Ground-state bootstrap of two planar rotors with gear-like coupling

The angles φⱼ have period 2π, and nⱼ = −i ∂/∂φⱼ has no cut-off. H = n₁² + n₂² + V, with
  V = cos φ₁ + cos φ₂ − cos(φ₁ + φ₂).
Bound the ground energy E₀ on both sides.

Bounds, including derived ones, are rounded outwards (lower ones down, upper ones up). Gaps and growth factors come from the printed numbers.

The ground state is invariant under (φ₁, φ₂) → (−φ₁, −φ₂) and (φ₁, φ₂) → (φ₂, φ₁). For an angle θ, write i[H, θ] = 2κm with [θ, m] = i, and V′ = i[m, V]. The stationarity of m sin tθ is the recursion 2κt⟨m cos tθ m⟩ = ⟨V′ sin tθ⟩ − ½κt³⟨cos tθ⟩. For instance, at t = 1:
  θ = φ₁ + φ₂: κ = 2, m = 0.5n₁ + 0.5n₂, V′ = −0.5 sin φ₁ − 0.5 sin φ₂ + sin(φ₁ + φ₂)
    ⟨m cos θ m⟩ = (2 − ⟨cos φ₁⟩ − ⟨cos φ₂⟩ − 4⟨cos(φ₁ + φ₂)⟩ + ⟨cos(2φ₁ + φ₂)⟩ + ⟨cos(φ₁ + 2φ₂)⟩ − 2⟨cos(2φ₁ + 2φ₂)⟩)/16
  θ = φ₁: κ = 1, m = n₁, V′ = −sin φ₁ + sin(φ₁ + φ₂)
    ⟨m cos θ m⟩ = −0.25 − 0.25⟨cos φ₁⟩ + 0.25⟨cos φ₂⟩ + 0.25⟨cos 2φ₁⟩ − 0.25⟨cos(2φ₁ + φ₂)⟩

For a real periodic F, H is the local energy ε = (H exp F)/exp F plus a positive form in the operators ∂ⱼ − ∂ⱼF. Take
  F = −0.6 cos φ₁ − 0.6 cos φ₂ + 0.23 cos(φ₁ + φ₂)
  ∂₁F = 0.6 sin φ₁ − 0.23 sin(φ₁ + φ₂)
  ∂₂F = 0.6 sin φ₂ − 0.23 sin(φ₁ + φ₂)
  ε = −0.4129 + 0.538 cos φ₁ + 0.538 cos φ₂ + 0.18 cos 2φ₁ − 0.54 cos(φ₁ + φ₂) + 0.18 cos 2φ₂ − 0.138 cos(2φ₁ + φ₂) − 0.138 cos(φ₁ + 2φ₂) + 0.0529 cos(2φ₁ + 2φ₂)
A sum of squares proves ε ≥ −1.49, so E₀ ≥ −1.49. With more harmonics,
  F = −0.73 cos φ₁ − 0.73 cos φ₂ − 0.02 cos 2φ₁ + 0.35 cos(φ₁ + φ₂) − 0.02 cos 2φ₂ + 0.03 cos(2φ₁ + φ₂) + 0.03 cos(φ₁ + 2φ₂)
  ε = −0.6615 + 0.4672 cos φ₁ + 0.4672 cos φ₂ + 0.20835 cos 2φ₁ − 0.2124 cos(φ₁ + φ₂) + 0.0244 cos(φ₁ − φ₂) + 0.20835 cos 2φ₂ + 0.0292 cos 3φ₁ − 0.1055 cos(2φ₁ + φ₂) + 0.0012 cos(2φ₁ − φ₂) − 0.1055 cos(φ₁ + 2φ₂) + 0.0012 cos(φ₁ − 2φ₂) + 0.0292 cos 3φ₂ + 0.0008 cos 4φ₁ − 0.0578 cos(3φ₁ + φ₂) + 0.0787 cos(2φ₁ + 2φ₂) − 0.0578 cos(φ₁ + 3φ₂) + 0.0008 cos 4φ₂ − 0.0024 cos(4φ₁ + φ₂) + 0.0303 cos(3φ₁ + 2φ₂) + 0.0303 cos(2φ₁ + 3φ₂) − 0.0024 cos(φ₁ + 4φ₂) + 0.00225 cos(4φ₁ + 2φ₂) + 0.0036 cos(3φ₁ + 3φ₂) + 0.00225 cos(2φ₁ + 4φ₂)
Now ε ≥ −1.37, so E₀ ≥ −1.37.

At level L, an operator O combines products of up to L of V's exponentials, and of up to L − 1 with one nⱼ. Every state has ⟨O†O⟩ ≥ 0, and the ground state is stationary and has ⟨O†[H, O]⟩ ≥ 0 too. The least and greatest ⟨H⟩ that they allow bound E₀, by exactly checked semidefinite duals. The gap is from the lower bound to the best trial energy, relative to the energy gained from V, −E₀ ≈ 1.26.

L | operators | lower, from ⟨O†O⟩ alone | lower | upper | gap | seconds
1 | 9 | −1.48 | −1.42 | none | 0.13 | 0.08
2 | 33 | −1.279 | −1.2581 | −0.78 | 0.0023 | 0.2
3 | 75 | −1.2593 | −1.2552280 | −1.160 | 6.9×10⁻⁶ | 1

Trial states give E₀ ≤ −1.211 (a product state) and E₀ ≤ −1.2552193 (all |nⱼ| ≤ 15). With constraints left out at level 2:

restriction | lower | distance from the best trial energy grows by
no exponential multiplies an nⱼ | −1.302 | ×16
only multiples of one term's angle | −1.2609 | ×2.0
⟨O†[H, O]⟩ ≥ 0 only at level 1, stationarity kept | −1.278 | ×7.9
no product of two exponentials | −1.280 | ×8.6
no new operator uses φ₁ + φ₂ | −1.267 | ×4.1

The constraints bound other means too. The last two columns are uncertified.

mean of | certified at level 2, with ⟨H⟩ ≤ the trial energy | an optimum of ⟨O†O⟩ ≥ 0 at level 1 | product state
cos(φ₁ + φ₂) | [0.583, 0.606] | 0.62 | 0.52
cos φ₁ | [−0.717, −0.698] | −0.71 | −0.72
n₁² | [0.363, 0.392] | 0.29 | 0.38
n₁n₂ | [0.086, 0.097] | 0.072 | 0 within 10⁻⁴

O = −sin φ₁ + sin φ₂ has zero mean, ⟨O[H, O]⟩ ≤ 1.267 and ⟨O²⟩ ≥ 0.897, so E₁ − E₀ ≤ 1.413 (diagonalization gives 1.238). Second-order perturbation theory gives −1.25000, which is provably too high. The harmonic approximation min V + ½Σω, with min V ≈ −3 and ω ≈ 1.41, 2.45, gives −1.07, which is provably too high.